How many s, p, d, f and g electrons does Fr⁷⁺ have?

The francium ion Fr⁷⁺ has 80 electrons and a fixed nucleus, with H = Σᵢ(−½∇ᵢ² − 87/rᵢ) + W (continuum, nonrelativistic, atomic units), where W sums 1/rᵢⱼ over 3160 pairs. Let n count the electrons with orbital angular momentum l. Bound ⟨n⟩ in an exact ground state, of energy E.

Bounds are rounded outwards (lower ones down, upper ones up). The gap and percentages come from the printed numbers.

The Hartree–Fock determinant [Xe] 4f¹⁴ 5d¹⁰ 6s² ¹S gives E ≤ −22465. So for any number t, a lower bound L on H + tn gives, in the ground state, t⟨n⟩ ≥ L − E ≥ L + 22465. Smearing the 80 electrons to Gaussians of width s lowers their repulsion, and their difference from a screening charge (charges q shaped like exp(−r²/a²)) has a positive Coulomb energy. Dropping that square gives Onsager's inequality W ≥ Σᵢu(rᵢ) − D, with u(r) = maxₛ[Σq erf(r/√(a² + s²))/r − 1/(√(2π)s)] and D = ΣΣqq′/√(π(a² + a′²)). That leaves independent electrons, whose lowest levels we add up. At t = 0, (q, a) = (3.7, 0.024), (14.5, 0.088), (34.5, 0.27), (26.7, 0.76) gives D ≤ 8502.72 (the unrounded sum of self-energies near 228, 953, 1759, 374 and cross terms near 664, 531, 147, 1988, 571, 1289). At a few radii, with one term for each Gaussian and the smeared electron's self-energy last, adding the terms as rounded:

r | best s | u(r) | screened charge 87 − ru
0.01 | 0.012 | 149 + 183 + 144 + 40 − 33 = 483 | 82.2
0.03 | 0.017 | 105 + 176 + 143 + 40 − 23 = 441 | 73.8
0.1 | 0.036 | 37.0 + 125.1 + 136.7 + 39.4 − 11.1 = 327.1 | 54.3
0.3 | 0.086 | 12.3 + 48.3 + 99.6 + 37.5 − 4.6 = 193.1 | 29.1
1 | 0.31 | 3.70 + 14.50 + 34.48 + 24.43 − 1.29 = 75.82 | 11.2
3 | 1.2 | 1.23 + 4.83 + 11.49 + 8.87 − 0.33 = 26.09 | 8.7

Lower bounds on the filled levels of −½∇² − 87/r + u are 1s² −3317.26, 2s² −575.48, 2p⁶ −557.40, 3s² −145.87, 3p⁶ −136.76, 3d¹⁰ −119.36, 4s² −38.40, 4p⁶ −34.21, 4d¹⁰ −26.30, 4f¹⁴ −15.38, 5s² −10.66, 5p⁶ −9.07, 5d¹⁰ −6.29, 6s² −4.09, so E ≥ −14342.98 − 8502.72 ≥ −22846. That gap, 381 or 1.7% of the upper bound's size, gets divided by t, so t can't be small, while a large t distorts the atom.

The term tn shifts every level of one l by t, so t > 0 bounds the count from below and t < 0 from above. Each time the screening is refitted and the levels are refilled. An l that the determinant leaves empty is only lowered. The table has the best t tried from a round series, and, if that gives information, a smaller and a larger one.

l | t | L | count
s | 70 | −22339 | ≥ 1.8
s | 150 | −21866 | ≥ 3.9
s | 300 | −21266 | ≥ 3.9
s | −20 | −23230 | ≤ 38.3
s | −50 | −24193 | ≤ 34.6
s | −100 | −26522 | ≤ 40.6
p | 70 | −21770 | ≥ 9.9
p | 150 | −20835 | ≥ 10.8
p | 300 | −19931 | ≥ 8.4
p | −15 | −23340 | ≤ 58.4
p | −30 | −23945 | ≤ 49.4
p | −70 | −26048 | ≤ 51.2
d | 50 | −22043 | ≥ 8.4
d | 100 | −21543 | ≥ 9.2
d | 200 | −21100 | ≥ 6.8
d | −15 | −23381 | ≤ 61.1
d | −30 | −24049 | ≤ 52.8
d | −70 | −26265 | ≤ 54.3
f | 3000 | −22580 | ≥ −0.1 (no information)
f | −20 | −23425 | ≤ 48.0
f | −50 | −24625 | ≤ 43.2
f | −100 | −27205 | ≤ 47.4
g | −15 | −22999 | ≤ 35.6
g | −30 | −23359 | ≤ 29.8
g | −70 | −24973 | ≤ 35.9

With the s levels lowered by 50, (q, a) = (4.4, 0.027), (17.6, 0.1), (31.2, 0.32), (22.2, 4.3) gives D ≤ 6264.65 and, per electron, the lower bounds 1s² −3407.61, 2s² −664.37, 2p⁶ −596.15, 3s² −233.89, 3p⁶ −174.88, 3d¹⁰ −157.75, 4s² −120.84, 5s² −84.64, 6s² −69.60, 4p⁶ −66.69, 7s² −61.84, 4d¹⁰ −59.02, 8s² −57.40, 9s² −54.73, 10s² −53.09, 11s² −52.10, 12s² −51.51, 13s² −51.15, 14s² −50.91, 15s² −50.74, 16s² −50.61, 17s² −50.52, 18s² −50.44, 19s² −50.38, 20s² −50.34, 21s² −50.30, so H + tn ≥ −17928.04 − 6264.65 ≥ −24193. Compared with t = 0, the filling has 2 more in 7s, 2 more in 8s, 2 more in 9s, 2 more in 10s, 2 more in 11s, 2 more in 12s, 2 more in 13s, 2 more in 14s, 2 more in 15s, 2 more in 16s, 2 more in 17s, 2 more in 18s, 2 more in 19s, 2 more in 20s and 2 more in 21s, with 14 fewer in 4f, 6 fewer in 5p and 10 fewer in 5d. Hence the s count is ≤ (−24193 + 22465)/(−50) ≤ 34.6.

With the d levels raised by 100, (q, a) = (3.7, 0.024), (13.4, 0.088), (28.8, 0.24), (32.9, 0.82) gives D ≤ 7784.31 and, per electron, the lower bounds 1s² −3334.19, 2s² −590.48, 2p⁶ −572.85, 3s² −158.25, 3p⁶ −149.32, 4s² −47.71, 4p⁶ −43.55, 3d¹⁰ −32.31, 4f¹⁴ −25.02, 5s² −14.89, 5p⁶ −13.11, 5f¹⁴ −5.88, 6s² −5.33, 6p⁶ −4.70, so H + tn ≥ −13758.58 − 7784.31 ≥ −21543. Compared with t = 0, the filling has 14 more in 5f and 6 more in 6p, with 10 fewer in 4d and 10 fewer in 5d. Hence the d count is ≥ (−21543 + 22465)/100 ≥ 9.2.

With the g levels lowered by 30, (q, a) = (4.4, 0.027), (17.7, 0.1), (33.3, 0.34), (23.4, 1.3) gives D ≤ 7316.97 and, per electron, the lower bounds 1s² −3341.50, 2s² −598.21, 2p⁶ −580.01, 3s² −167.32, 3p⁶ −158.36, 3d¹⁰ −141.34, 4s² −53.88, 4p⁶ −49.75, 4d¹⁰ −42.09, 5g¹⁸ −35.64, 6g¹⁶ −32.19, so H + tn ≥ −16041.40 − 7316.97 ≥ −23359. Compared with t = 0, the filling has 18 more in 5g and 16 more in 6g, with 14 fewer in 4f, 2 fewer in 5s, 6 fewer in 5p, 10 fewer in 5d and 2 fewer in 6s. Hence the g count is ≤ (−23359 + 22465)/(−30) ≤ 29.8.

Taking the best rows, and that each count lies between 0 and 80:

l | determinant | certified
s | 2 + 2 + 2 + 2 + 2 + 2 | 3.9 to 34.6
p | 6 + 6 + 6 + 6 | 10.8 to 49.4
d | 10 + 10 + 10 | 9.2 to 52.8
f | 14 | 0.0 to 43.2
g | 0 | 0.0 to 29.8

The lower bounds account for 23.9 of the 80 electrons, or 30%. The table shows a positive mean count for s, p and d, and leaves that open for f and g.